Six protons and six neutrons in the 0h11/2 shell with an attraction in J = 9 pairs alone: bounds on the lowest I = 30, T = 0 level

Six protons and six neutrons occupy one j = 11/2 orbit, a finite basis of 24 states. In MeV,
H = −n₉,
where n_J counts the pairs of angular momentum J = 0, …, 11 (isospin 1 for even J, 0 for odd). The lowest level thus has as many J = 9 pairs as its quantum numbers permit. Bound E, the lowest of the 13 levels with total spin I = 30 and isospin T = 0.

Bounds are rounded outwards (lower ones down, upper ones up), and the certificate's collected terms down. Gaps and percentages come from the printed numbers.

⟨H⟩ depends only on the mean n_J ≥ 0, so minimizing it under any conditions that every state obeys bounds E from below. There are 12·11/2 = 66 pairs, so E ≥ 66·(−1) = −66. Written as a sum over pairs, T² fixes Y = n₀ + n₂ + n₄ + n₆ + n₈ + n₁₀ at T(T + 1)/2 + 3·12·10/8 = 45. Likewise I² fixes X = 2 n₁ + 6 n₂ + 12 n₃ + 20 n₄ + 30 n₅ + 42 n₆ + 56 n₇ + 72 n₈ + 90 n₉ + 110 n₁₀ + 132 n₁₁ at I(I + 1) + 12·10·j(j + 1) = 930 + 4290 = 5220. These sum rules give −21.00, at n₈ = 810/19, n₉ = 21 and n₁₀ = 45/19.

The square of the rank-k multipole operator (k = 2, …, 11) can't be negative. Recoupled into pairs, it is G_k = 12 + 2 Σ R_k(J) n_J ≥ 0, with R_k(J) = −12(−1)^J{11/2 11/2 J; 11/2 11/2 k} (a 6j symbol). The isovector one (k ≥ 1) is G′_k = 36 + 2 (Σ_(J even) − 3 Σ_(J odd)) R_k(J) n_J ≥ 0. The SO(5) quasi-spin Casimir gives n₀ = [(12 − v)(18 − v)/4 + t(t + 1)]/12 at seniority v and reduced isospin t. State counting allows (v, t) = (8, 0), (10, 1) and (12, 0), with n₀ = 5/6, 1/2 and 0, so n₀ ≤ 5/6.

Of these 22 inequalities the minimum violates six. Each step imposes the violated one that raises the bound most. Only the closest runners-up are named, and bounds come from the unrounded minima.
1. G₃ = 12 − (6006 n₀ + 4998 n₁ + 3198 n₂ + 1006 n₃ − 1058 n₄ − 2450 n₅ − 2730 n₆ − 1722 n₇ + 294 n₈ + 2358 n₉ + 2574 n₁₀ − 2178 n₁₁)/3003 is −10.7 there. Imposing G₃ ≥ 0 gives E ≥ −20.63, at n₆ ≈ 24.06, n₉ ≈ 20.62, n₁₀ ≈ 20.94 and n₁₁ ≈ 0.378. In its place, G₂ (which was −49) would give no gain, G₇ (which was −13) would give no gain and G₈ (which was −5.2) would give no gain.
2. G₂ = 12 + (10010 n₀ + 9170 n₁ + 7562 n₂ + 5330 n₃ + 2690 n₄ − 70 n₅ − 2590 n₆ − 4438 n₇ − 5110 n₈ − 4030 n₉ − 550 n₁₀ + 6050 n₁₁)/5005 is −18.9 there. Imposing G₂ ≥ 0 gives E ≥ −16.43, at n₄ ≈ 9.69, n₆ ≈ 13.83, n₉ ≈ 16.42, n₁₀ ≈ 21.48 and n₁₁ ≈ 4.58. In its place, G′₅ (which was −42) would give −17.47, G₉ (which was −5.9) would give −18.31 and G′₆ (which was −7.0) would give −18.66.
3. G′₅ = 36 − (14586 n₀ − 25398 n₁ − 102 n₂ + 17850 n₃ − 5695 n₄ + 921 n₅ + 4953 n₆ − 12807 n₇ − 2445 n₈ + 16875 n₉ + 4851 n₁₀ + 3267 n₁₁)/7293 is −20.2 there. Imposing G′₅ ≥ 0 gives E ≥ −14.11, at n₄ ≈ 12.747, n₆ ≈ 4.902, n₈ ≈ 11.289, n₉ ≈ 14.105, n₁₀ ≈ 16.061 and n₁₁ ≈ 6.895. In its place, G′₁ (which was −15) would give −15.08.
4. G′₁ = 36 − (286 n₀ − 834 n₁ + 262 n₂ − 714 n₃ + 206 n₄ − 498 n₅ + 118 n₆ − 186 n₇ − 2 n₈ + 222 n₉ − 154 n₁₀ + 726 n₁₁)/143 is −25.9 there. Imposing G′₁ ≥ 0 gives E ≥ −12.52, at n₄ ≈ 10.79, n₆ ≈ 8.97, n₇ ≈ 3.92, n₈ ≈ 2.58, n₉ ≈ 12.52, n₁₀ ≈ 22.67 and n₁₁ ≈ 4.57. In its place, G′₆ (which was −9.1) would give −13.13.
5. G₄ = 12 + (6006 n₀ + 4326 n₁ + 1614 n₂ − 1058 n₃ − 2593 n₄ − 2345 n₅ − 525 n₆ + 1659 n₇ + 2373 n₈ + 333 n₉ − 2871 n₁₀ + 1089 n₁₁)/3003 is −13.3 there. Imposing G₄ ≥ 0 gives E ≥ −12.18, at n₁ ≈ 2.14, n₄ ≈ 6.08, n₆ ≈ 12.16, n₇ ≈ 0.444, n₈ ≈ 8.03, n₉ ≈ 12.17, n₁₀ ≈ 18.74 and n₁₁ ≈ 6.24. In its place, G′₄ (which was −10) would give −12.36.
6. G′₆ = 36 + (4862 n₀ − 6018 n₁ − 1258 n₂ + 6630 n₃ − 425 n₄ − 4953 n₅ + 1203 n₆ + 3627 n₇ − 1335 n₈ − 5655 n₉ − 803 n₁₀ − 363 n₁₁)/2431 is −3.5 there. Imposing G′₆ ≥ 0 gives E ≥ −11.83, at n₀ ≈ 0.353, n₁ ≈ 1.80, n₄ ≈ 5.99, n₆ ≈ 11.93, n₇ ≈ 1.22, n₈ ≈ 7.62, n₉ ≈ 11.83, n₁₀ ≈ 19.11 and n₁₁ ≈ 6.15. In its place, G′₄ (which was −3.8) would give −12.12.
7. G′₄ = 36 + (6006 n₀ − 12978 n₁ + 1614 n₂ + 3174 n₃ − 2593 n₄ + 7035 n₅ − 525 n₆ − 4977 n₇ + 2373 n₈ − 999 n₉ − 2871 n₁₀ − 3267 n₁₁)/3003 is −3.23 there. Imposing G′₄ ≥ 0 gives E ≥ −11.73, at n₀ ≈ 0.108, n₁ ≈ 1.50, n₃ ≈ 0.609, n₄ ≈ 6.81, n₆ ≈ 10.38, n₇ ≈ 0.836, n₈ ≈ 9.14, n₉ ≈ 11.72, n₁₀ ≈ 18.55 and n₁₁ ≈ 6.34.
Now all 22 hold. For a certificate, subtract the conditions with rounded multipliers, collect terms, and give all 66 pairs the lowest coefficient:
H ≥ H − 0.1744 G₃ − 0.2006 G₂ − 0.09888 G′₅ − 0.06017 G′₁ − 0.07402 G₄ − 0.09176 G′₆ − 0.03249 G′₄ − 0.3887 (Y − 45) − 0.00396 (X − 5220)
≥ 22.5756 − 0.5196 n₀ − 0.5196 n₁ − 0.4308 n₂ − 0.5197 n₃ − 0.5197 n₄ − 0.2867 n₅ − 0.5198 n₆ − 0.5198 n₇ − 0.5198 n₈ − 0.5197 n₉ − 0.5197 n₁₀ − 0.5198 n₁₁
≥ 22.5756 − 66·0.5198 ≥ −11.74. The unrounded certificate, which isn't printed, proves the stronger −11.73.
Leaving out one group at a time, the linear program falls to −14.89 without the G′_k, to −14.32 without the even-rank G_k and to −13.75 without the odd-rank G_k, and can spare seniority.

Trial states in this sector bound E from above. One of greatest G₂, with n_J ≈ 0.50, 0.60, 3.09, 1.29, 4.36, 1.84, 6.67, 2.95, 11.18, 5.01, 19.20, 9.32, gives E ≤ −5.00. The best I = 30, T = 0 vector in 65 determinants (50 ms), with n_J ≈ 0.24, 0.62, 1.99, 1.03, 4.06, 1.68, 8.06, 3.36, 11.84, 6.53, 18.81, 7.78, gives E ≤ −6.52. The best vector's excess of 5.22 MeV over −11.74 comes from the certificate's terms (multiplier times value in the unrounded state), led by 0.09176·12.5 for G′₆ (22%), 0.09888·11.4 for G′₅ (22%), 0.1744·3.31 for G₃ (11%), 0.2006·2.74 for G₂ (11%) and 0.06017·9.13 for G′₁ (11%).

For O of the form a†a†a† (T1) or a†a†a (T2), the three-body terms of O†O + OO† ≥ 0 cancel, which leaves 61 matrix conditions on the n_J, of size ≤ 12. Step 7 violates 33, above all T2 at rank 3/2 and isospin 1/2. That one implies 58 n₀ + 12 n₁ + 24 n₂ + 8 n₃ − 14 n₄ + 10 n₅ + 4 n₆ + 75 n₇ + 29 n₈ − 16 n₉ − 27 n₁₀ + 5 n₁₁ ≥ 0, where step 7 has −354, and this cut alone gives −10.11. With all 61, a minimum (uncertified) has n_J ≈ 0.35, 0.46, 1.67, 0.77, 4.78, 1.44, 7.96, 3.51, 11.65, 7.41, 18.59, 7.43.
conditions | E ≥ | gap | time
sum rules | −21.00 | 1034% | <1 ms
linear program | −11.73 | 372% | 7 ms
+ T1 | −9.56 | 217% | 60 ms
+ T2 | −7.41 | 64% | 0.2 s
Gaps to the upper bound are shares of the 1.40 MeV of binding below −5.12, the mean energy of all T = 0 states. So −7.41 ≤ E ≤ −6.52 MeV, with the lower bound from the T2 row, whose own certificate isn't printed.

Adding ⟨H⟩ ≤ −6.52 and extremizing each n_J encloses its mean in the true lowest state.
J | linear program | + T1, T2
0 | 0.00 to 0.84 | 0.00 to 0.84
1 | 0.00 to 3.29 | 0.08 to 1.28
2 | 0.00 to 6.61 | 0.93 to 3.56
3 | 0.00 to 5.31 | 0.53 to 2.07
4 | 0.00 to 11.98 | 3.07 to 6.27
5 | 0.00 to 6.97 | 1.22 to 2.78
6 | 0.00 to 16.63 | 6.00 to 10.30
7 | 0.00 to 8.23 | 2.44 to 4.89
8 | 5.32 to 22.02 | 10.40 to 14.67
9 | 6.52 to 11.73 | 6.52 to 7.41
10 | 13.50 to 22.50 | 16.77 to 19.97
11 | 5.46 to 9.67 | 6.86 to 8.53
An average state of this isospin has n₉ = 133/26, so the lowest one has at least 1.2 times as many J = 9 pairs.